First hole band in a continuum model of MoSe₂/WS₂ at 0°

Take a moiré period of 8.2 nm and a mass of 0.6 mₑ, rounded so that a wave p = (h, j), in reciprocal vectors 60° apart, costs 50|p|² = 50(h² + hj + j²) meV. Summing over g = (1, 0), (−1, 1), (0, −1), and with illustrative couplings, one valley's holes see −30 Σ cos(g·r + 140°). K is (1/3, 1/3). With bands E₁(k) ≤ E₂(k) ≤ …, bound the first one's width W and the gap Δ = min E₂ − max E₁.

Bounds not marked as approximate are rounded outwards (lower ones down, upper ones up), scaled squared distances up and margins down. Percentages and bounds on W and Δ come from the printed numbers.

The potential is at least −84.6, so H ≥ 50|p|² − 84.6. Using that on the waves beyond a cutoff, in the Schur complement, gives a lower matrix to set against Ritz's. At Γ and ±K, combine each wave with its turns by 120°, which takes (1, 0) to (−1, 1), and by 240°, weighted by 1, ωᵐ and ω²ᵐ, with ω = exp(2πi/3). H conserves this rotation index m, and the waves with |p|² ≤ 1/3 give these small matrices:

k | m | diagonal entry | lowest level ≤ | with more waves
Γ | 0 | 0 | 0 | [−27.77, −27.76]
Γ | 1 | – | – | [27.99, 28.00]
Γ | 2 | – | – | [27.99, 28.00]
K | 0 | 50/3 − 30 cos 140° ≈ 39.65 | 39.65 | [20.52, 20.53]
K | 1 | 50/3 − 30 cos 260° ≈ 21.88 | 21.88 | [14.67, 14.68]
K | 2 | 50/3 − 30 cos 20° ≈ −11.52 | −11.52 | [−26.18, −26.17]

Time reversal gives −K the levels of K, with m = 1 and 2 exchanged. In the whole zone |k| ≤ 1/√3, and one lower matrix serves for all levels below 29 if the omitted waves lie higher:

waves | omitted waves at least | upper − lower for E₁ and E₂ at the corners
13 | 50(√4 − 1/√3)² − 84.6 ≈ 17 | no bound
19 | 50(√7 − 1/√3)² − 84.6 ≈ 129 | up to about 0.50
37 | 50(√12 − 1/√3)² − 84.6 ≈ 332 | up to about 0.0025
61 | 50(√19 − 1/√3)² − 84.6 ≈ 630 | up to about 5.0×10⁻⁶

The symmetry k → −k, the rotations and a mirror with complex conjugation leave 1/12 of the zone, a triangle with corners Γ = (0, 0), M = (1/2, 0) and K = (1/3, 1/3). Cut it into cells, and let μ ≤ E₁ be the lower matrix's least eigenvalue. For any point c, μ − 50|k − c|² is concave in k, so its least value at the corners bounds the whole cell. With rounded entries, four triangles give E₁ ≥ −28.27:

corners | μ there | c | 50 × squared distance to c | least difference
Γ, (1/4, 0), (1/12, 1/12) | −27.77, −27.09, −27.51 | (0.1, 0) | 0.50, 1.13, 0.30 | −28.27
(1/12, 1/12), (1/4, 0), (1/6, 1/6) | −27.51, −27.09, −26.92 | (0.13, 0.07) | 0.09, 0.55, 0.72 | −27.64
(1/6, 1/6), M, K | −26.92, −26.36, −26.18 | (0.31, 0.16) | 0.99, 1.57, 1.74 | −27.93
(1/4, 0), M, (1/6, 1/6) | −27.09, −26.36, −26.92 | (0.31, 0.07) | 0.64, 1.39, 0.81 | −27.75

From above, freeze each cell's lowest state at its centre. Its energy is convex in k, so the corners prove E₁ ≤ −24.63:

corners | frozen state's energy there
Γ, (1/4, 0), (1/6, 1/6) | −26.55, −26.69, −26.19
(1/6, 1/6), M, K | −25.31, −24.96, −24.63
(1/4, 0), (1/3, 1/12), (1/6, 1/6) | −26.77, −26.16, −26.61
(1/4, 0), M, (1/3, 1/12) | −26.18, −25.36, −26.44

E₂ is bounded from below like E₁, after adding to the lower matrix a large multiple of the projector on the centre's lowest state, which has rank one. Conversely, E₁ ≤ −27.76174 at Γ, E₁ ≥ −26.17381 at K and E₂ ≤ 13.92358 at M, so Δ ≤ 40.09739 and W ≥ 1.58793. The slack is the distance to that, as a share of it. Now bisect the worst cell repeatedly, each half keeping its parent's bound if that is better. Here the corner values and distances aren't rounded.

triangles, at most | min E₁ ≥ | max E₁ ≤ | min E₂ ≥ | W ≤ | slack | time
4 | −28.25 | −24.63 | 12.64 | 3.62 | 128% | 0.1 s
16 | −27.77 | −25.93 | 13.87 | 1.84 | 16% | 0.6 s
64 | −27.7619 | −26.1677 | 13.9235 | 1.5942 | 0.39% | 1.7 s
256 | −27.76190 | −26.17380 | 13.92357 | 1.58810 | 0.011% | 3.0 s

So 1.58793 ≤ W ≤ 1.58810 and 40.09737 ≤ Δ ≤ 40.09739 meV. The band is isolated, with Δ/W ≥ 25, and has m = 0, 2 and 1 at Γ, K and −K.

As the amplitude varies from its 30 meV, these are the lowest state's m and the least margin by which it lies below the next:

amplitude | Γ | K | −K
2 | 0, by 48 | 2, by 2.2 | 1, by 2.2
6 | 0, by 45 | 2, by 7.2 | 1, by 7.2
20 | 0, by 49 | 2, by 26 | 1, by 26
60 | 0, by 77 | 2, by 74 | 1, by 74